The best order of 6 unequal ions on a ring

6 classical particles move on a circle of radius 1: 3 of kind A (charge q = 3) and 3 of kind B (charge q = 4). A pair at chord distance r adds qq′/r. Find the order in the ground state, and enclose its energy E₀.

Bounds, including the cost of other orders, are rounded outwards (lower ones down, upper ones up), and the closest rival's energy down and its slack up. Percentages come from the printed bounds.

Clusters first. Each pair is best off diametrically opposite, which gives AA 3 × 4.5, AB 9 × 6, BB 3 × 8. So E₀ ≥ 91.5. The sum of a triple's three such pair energies has the minimum (certified as below) AAA 15.588 (×1), AAB 19.019 (×9), ABB 23.051 (×9), BBB 27.713 (×1). Each pair lies in 4 triples, and dividing the total by 4 gives E₀ ≥ 105.48. The 15 clusters of 4, divided by 6, give 116.46. The 6 clusters of 5, divided by 4, give 125.55.

In a fixed cyclic order a pair's angle θ stays between 0 and 2π, and with r = 2 sin(θ/2) its energy has a second derivative of at least (1/8)qq′. Under shifts δ with Σqδ = 0, the pairs' Taylor terms ½ × (1/8)qq′(δ − δ′)² add up to (21/16)Σqδ², as Σq = 21. So trial angles with net torques G (per radian) bound their whole order by E ≥ E_trial − Σ (4/21)G²/q. Take ABABAB at 0, 60, 120, 180, 240, 300 degrees. For each later particle, a row gives the distance, the pair energy and the torque on that particle, each calculated from the angles.
A₁ | 1, 12, 10.3923 | 1.73205, 5.1961524, 1.5 | 2, 6, 0 | 1.73205, 5.1961524, −1.5 | 1, 12, −10.3923
B₂ | 1, 12, 10.3923 | 1.73205, 9.2376043, 2.66667 | 2, 6, 0 | 1.73205, 9.2376043, −2.66667
A₃ | 1, 12, 10.3923 | 1.73205, 5.1961524, 1.5 | 2, 6, 0
B₄ | 1, 12, 10.3923 | 1.73205, 9.2376043, 2.66667
A₅ | 1, 12, 10.3923
The torques on each particle cancel, so there is no slack.
The rows' pair energies sum to 40.3923048 + 36.4752086 + 23.1961524 + 21.2376043 + 12. The minimum for ABABAB is therefore in [133.30127, 133.30128].

trial for ABABAB | lower | upper | gap/E₀
equal spacing | 133.30127 | 133.30128 | only rounding
Measured from the final upper bound, the cluster bounds leave 31%, 21%, 13% and 5.8%.

The closest rival, AABABB, taken at 0, 54, 114, 174, 234, 300, has the torques −0.06, 0.15748, −0.13376, −0.09748, 0.03416, 0.0996, so it can't go below its energy less its slack, 133.3279 − 0.0038 = 133.3241. Certifying all 3 orders (up to rotation and reflection) at their equilibria, in interval arithmetic, took under 0.01 s.
rank | order | spacings, each to the nearest degree | E, at least
1 | ABABAB | 60, 60, 60, 60, 60, 60 | 133.30127
2 | AABABB | 54, 60, 60, 60, 66, 60 | 133.3273
3 | AAABBB | 54, 54, 60, 66, 66, 60 | 133.3619
The first equilibrium's energy is at most 133.30128. So 133.30127 ≤ E₀ ≤ 133.30128, and the ground state is ABABAB. Any inequivalent order costs at least 0.026 more, about 0.020% of E₀.